Effective mass along ∇x from the ground state's density, in a simple cubic lattice with space group P23

In the infinite continuum, H = −∇² + (∇²√ρ)/√ρ has ground state √ρ, where

ρ = 1 − 0.25 C₁ − 0.15 C₂
C₁ = sin x sin y sin z
C₂ = cos(2x + y) + cos(2x − y) + cyclic

For small k along ∇x the lowest band is φ|k|². Bound φ = m/m*, which is also a mean-field condensate's superfluid fraction at this density. “+ cyclic” adds the two images, under x → y → z → x, of all the terms before it in its sum.

Bounds and percentage ranges are rounded outwards (lower limits down, upper ones up). Percentages come from the printed numbers.

For periodic u, the state √ρ exp(iκ(x + u)) has energy κ²J, where J = ⟨ρ|∇(x + u)|²⟩ is a mean over the cell. The best u is exact to order κ², so φ = min J. Subdividing the cell proves 0.09 ≤ ρ ≤ 1.91, so φ ≥ 0.09. By Cauchy–Schwarz, any conserved current also gives a lower bound. A uniform one gives φ ≥ 1/⟨1/ρ⟩ ≥ 0.90, and straight streamlines (Leggett) the mean of each line's harmonic mean, φ ≥ 0.93. At fixed x, ρ averages to 1, so no u(x) improves on φ ≤ 1.

Any u has a residual r = ∇·ρ∇(x + u), and correcting it would lower J by exactly ⟨r (−∇·ρ∇)⁻¹ r⟩. Replacing ρ there by its extremes puts the minimum between J − R/0.09 and J − R/1.91, where R = ⟨r (−∇²)⁻¹ r⟩. These 24 waves are needed, with −∇²f = tf:

wave | t | mean square
f₁ = cos x sin y sin z | 3 | 1/8
f₂ = sin 2x cos y | 5 | 1/4
f₃ = sin x cos 2z | 5 | 1/4
f₄ = sin y sin z | 2 | 1/4
f₅ = sin 2x | 4 | 1/2
f₆ = cos 2x sin y sin z | 6 | 1/8
f₇ = sin 2x cos y cos z | 6 | 1/8
f₈ = cos x sin 2y sin z | 6 | 1/8
f₉ = sin x cos 2y cos z | 6 | 1/8
f₁₀ = cos x sin y sin 2z | 6 | 1/8
f₁₁ = sin x cos y cos 2z | 6 | 1/8
f₁₂ = sin 2x cos 2y | 8 | 1/4
f₁₃ = sin 2x cos 2z | 8 | 1/4
f₁₄ = sin y sin 3z | 10 | 1/4
f₁₅ = sin 2x cos 2y cos 2z | 12 | 1/8
f₁₆ = cos 3x sin 2y sin z | 14 | 1/8
f₁₇ = sin 3x cos y cos 2z | 14 | 1/8
f₁₈ = sin 2x cos 3y cos z | 14 | 1/8
f₁₉ = cos 2x sin y sin 3z | 14 | 1/8
f₂₀ = cos x sin 3y sin 2z | 14 | 1/8
f₂₁ = sin x cos 2y cos 3z | 14 | 1/8
f₂₂ = sin 4x | 16 | 1/2
f₂₃ = sin 4x cos 2y | 20 | 1/4
f₂₄ = sin 2x cos 4z | 20 | 1/4

∇x·∇C₁ = f₁ and ∇x·∇C₂ = −4 f₂ − 2 f₃. So u = 0 has r = −0.25 f₁ + 0.6 f₂ + 0.3 f₃ and R = 0.25²×(1/8)/3 + 0.6²×(1/4)/5 + 0.3²×(1/4)/5 ≈ 0.02510, giving 0.721 ≤ φ ≤ 0.987, which gains nothing from below. Next vary u in f₁, f₂ and f₃.

−∇·(C₁∇f₁) = (1/4) f₅ − (1/2) f₁₂ − (1/2) f₁₃ + (3/4) f₁₅
−∇·(C₂∇f₁) = −f₆ + f₈ − f₁₀ + 2 f₁₄ + 3 f₁₆ + 3 f₁₉ + 3 f₂₀
−∇·(C₁∇f₂) = f₈ − 2 f₁₆
−∇·(C₂∇f₂) = 3 f₇ + 3 f₁₁ + 7 f₁₇ + 7 f₁₈ + 4 f₂₂ + 5 f₂₃
−∇·(C₁∇f₃) = −(1/2) f₄ + f₆ + (3/2) f₁₄ − 2 f₁₉
−∇·(C₂∇f₃) = f₅ + 3 f₉ − 3 f₁₁ + 7 f₁₇ + 7 f₂₁ + 5 f₂₄

With coefficients c₁, c₂ and c₃, J = 1 + 0.0625 c₁ − 0.3 c₂ − 0.15 c₃ + 0.375 c₁² + 1.25 c₂² + 1.25 c₃². Near its minimum, u = −0.08 f₁ + 0.12 f₂ + 0.06 f₃ has J ≈ 0.9749 and
r = −0.01 f₁ − 0.0075 f₄ + 0.004 f₅ + 0.027 f₆ + 0.054 f₇ + 0.018 f₈ + 0.027 f₉ + 0.012 f₁₀ + 0.027 f₁₁ + 0.01 f₁₂ + 0.01 f₁₃ − 0.0015 f₁₄ − 0.015 f₁₅ − 0.096 f₁₆ + 0.189 f₁₇ + 0.126 f₁₈ − 0.066 f₁₉ − 0.036 f₂₀ + 0.063 f₂₁ + 0.072 f₂₂ + 0.09 f₂₃ + 0.045 f₂₄.
Then R ≈ 0.00106 (its largest parts being 30% from f₁₇, 15% from f₂₂ and 13% from f₁₈), so 0.963 ≤ φ ≤ 0.975. The best u has the symmetry of ∇x·∇ρ, and all such waves up to a cutoff give:

symmetrized waves in u | J ≤ | φ ≥ | φ ≤ | width/(1 − φ) | time
13 with t ≤ 5 | 0.975 | 0.963 | 0.975 | 46% | 0.7 ms
29 with t ≤ 9 | 0.9748 | 0.9643 | 0.9743 | 38% | 0.6 ms
74 with t ≤ 17 | 0.9740 | 0.9716 | 0.9739 | 8.7% | 1 ms
170 with t ≤ 29 | 0.97371 | 0.97333 | 0.97369 | 1.4% | 3 ms
384 with t ≤ 51 | 0.973666 | 0.973623 | 0.973664 | 0.16% | 7 ms

So 1.027048 ≤ m*/m ≤ 1.027092. The table's percentages take 1 − φ as 0.026336. Second order in ρ − 1 gives 1 − 0.02510, which is provably too high, by 4.6% to 4.9% of 1 − φ.

Changing the modulation gives:

ρ | second order | certified φ
1 − 0.125 C₁ − 0.075 C₂ | 0.9937 | [0.9936, 0.9937]
1 − 0.15 C₂ | 0.9775 | [0.9764, 0.9765]
1 − 0.25 C₁ | 0.9974 | [0.9973, 0.9974]